Handy–Bessis bounds for a superconducting island with Josephson energy −4 sin φ − 20 cos 2φ − 30 cos 3φ − 10 sin 3φ

A superconducting island has H = 4n² + V in units of its charging energy e²/2C, with V = −4 sin φ − 20 cos 2φ − 30 cos 3φ − 10 sin 3φ. The phase φ has period 2π, and n = −i d/dφ counts Cooper pairs, with no cut-off. V has a local minimum of −51.6 at φ ≈ 0.0948; a local minimum of −31.2 at φ ≈ 2.34; a local minimum of −16.6 at φ ≈ −2.12; a local maximum of 12.9 at φ ≈ −2.97; a local maximum of 42.6 at φ ≈ 1.24; a local maximum of 43.5 at φ ≈ −1.07. Bound the lowest level, E₀.

Bounds, including derived ones, are rounded outwards (lower ones down, upper ones up). Widths come from the printed numbers.

The lowest state has no node, so cₜ = ∫ψ cos tφ dφ and sₜ = ∫ψ sin tφ dφ are the moments of a positive measure. For a test function h, (H − E)h = R with
  R = −4h″ + (−4 sin φ − 20 cos 2φ − 30 cos 3φ − 10 sin 3φ − E)h.
At E = E₀, ∫Rψ dφ = 0. Taking h = cos tφ and sin tφ gives
  −15cₜ₊₃ − 10cₜ₊₂ + [4t² − E]cₜ − 10cₜ₋₂ − 15cₜ₋₃ − 5sₜ₊₃ − 2sₜ₊₁ + 2sₜ₋₁ + 5sₜ₋₃ = 0
  5cₜ₊₃ + 2cₜ₊₁ − 2cₜ₋₁ − 5cₜ₋₃ − 15sₜ₊₃ − 10sₜ₊₂ + [4t² − E]sₜ − 10sₜ₋₂ − 15sₜ₋₃ = 0
With c₀ = 1, in terms of E, c₁, s₁, c₂, s₂ and c₃,
  s₃ = −0.1E − 0.4s₁ − 2c₂ − 3c₃
  s₄ = −0.12 + 0.06E − 0.12c₁ − 0.02Ec₁ + 1.08s₁ − 0.06Es₁ + 0.72c₂ + 0.76s₂ + 1.6c₃
  c₄ = 0.04 − 0.02E − 0.36c₁ − 0.06Ec₁ − 0.36s₁ + 0.02Es₁ − 1.24c₂ − 0.72s₂ − 1.2c₃
  s₅ = −0.136 − 0.028E − 0.576c₁ + 0.024Ec₁ + 0.28s₁ + 0.032Es₁ + 0.216c₂ − 0.02Ec₂ + 0.648s₂ − 0.06Es₂ − 0.48c₃
  c₅ = −0.648 + 0.036E − 0.568c₁ + 0.032Ec₁ − 0.024Es₁ + 2.088c₂ − 0.06Ec₂ + 0.264s₂ + 0.02Es₂ + 1.36c₃

Their Toeplitz matrix must be positive. Where that fails, some h has R > 0, which the integral above forbids at E₀. At E = −38,
  h = 9 − 10 cos φ + 3 cos 2φ + cos 3φ
  h″ = 10 cos φ − 12 cos 2φ − 9 cos 3φ
  R = 297 − 375 cos φ − 45 sin φ + 132 cos 2φ + 72 sin 2φ − 96 cos 3φ − 96 sin 3φ + 120 cos 4φ + 48 sin 4φ − 55 cos 5φ − 15 sin 5φ − 15 cos 6φ − 5 sin 6φ
R is positive, with minimum 1.0 at φ ≈ 0.137. As h > 0 too, the local energy E + R/h exceeds E, and E₀ > −38 (Barta).
The table has the best bounds found as more moments are used, each with an exactly checked h. Diagonalization guides the search for E. The interval's width is relative to the first excitation energy, E₁ − E₀ ≈ 15.6.

moments up to | matrix size | E₀ | width | seconds
harmonic 4 | 5 | [−49.9, 40.4] | 5.8 | 0.04
harmonic 6 | 7 | [−34.5, 4.6] | 2.5 | 0.04
harmonic 8 | 9 | [−29.1, −22.8] | 0.40 | 0.06
harmonic 10 | 11 | [−27.5, −26.2] | 0.083 | 0.09
harmonic 12 | 13 | [−26.91, −26.72] | 0.012 | 0.1
harmonic 14 | 15 | [−26.824, −26.803] | 0.0013 | 0.2
harmonic 16 | 17 | [−26.8148, −26.8128] | 1.3×10⁻⁴ | 0.3
harmonic 20 | 21 | [−26.8138221, −26.8138127] | 6.0×10⁻⁷ | 0.5
harmonic 24 | 25 | [−26.8138174, −26.8138173] | 6.4×10⁻⁹ | 0.8

Perturbation theory about the free island multiplies its lowest state by 1 + h₁ + h₂ + …, with
  h₁ = (36 sin φ + 45 cos 2φ + 30 cos 3φ + 10 sin 3φ)/36
Its partial sums, of the terms as rounded, compare with the best bounds on E₀ as follows.

order | energy term | sum | (sum − nearer bound)/(E₁ − E₀)
0 and 1 | 0 | 0 | 1.7
2 | −511/18 ≈ −28.39 | −28.39 | −0.10
3 | −20/9 ≈ −2.22 | −30.61 | −0.24
4 | ≈ −64.41 | −95.02 | −4.4
5 | ≈ −207.95 | −302.97 | −18

Let E* be the lowest level for V = −4 sin φ − 20 cos 2φ − 30 cos 3φ − 5 sin 3φ. With test functions h,
  R = −4h″ + (−4 sin φ − 20 cos 2φ − 30 cos 3φ − 5 sin 3φ − E)h
  −15cₜ₊₃ − 10cₜ₊₂ + [4t² − E]cₜ − 10cₜ₋₂ − 15cₜ₋₃ − 2.5sₜ₊₃ − 2sₜ₊₁ + 2sₜ₋₁ + 2.5sₜ₋₃ = 0
  2.5cₜ₊₃ + 2cₜ₊₁ − 2cₜ₋₁ − 2.5cₜ₋₃ − 15sₜ₊₃ − 10sₜ₊₂ + [4t² − E]sₜ − 10sₜ₋₂ − 15sₜ₋₃ = 0
  s₃ = −0.2E − 0.8s₁ − 4c₂ − 6c₃
  s₄ = (−24 + 24E − 12c₁ − 2Ec₁ + 264s₁ − 12Es₁ + 444c₂ + 171s₂ + 700c₃)/185
  c₄ = (4 − 4E − 72c₁ − 12Ec₁ − 44s₁ + 2Es₁ − 259c₂ − 84s₂ − 240c₃)/185
At E = −37,
  h = 9 − 10 cos φ + 3 cos 2φ + cos 3φ
  h″ = 10 cos φ − 12 cos 2φ − 9 cos 3φ
  R = 288 − 365 cos φ − 37.5 sin φ + 129 cos 2φ + 47 sin 2φ − 97 cos 3φ − 51 sin 3φ + 120 cos 4φ + 23 sin 4φ − 55 cos 5φ − 7.5 sin 5φ − 15 cos 6φ − 2.5 sin 6φ
R is positive, with minimum 2.8 at φ ≈ 0.0783. Also h > 0, so E* > −37.
Moments up to harmonic 24 put E* in [−26.0657497, −26.0657496], and E* − E₀ in [0.7480676, 0.7480678].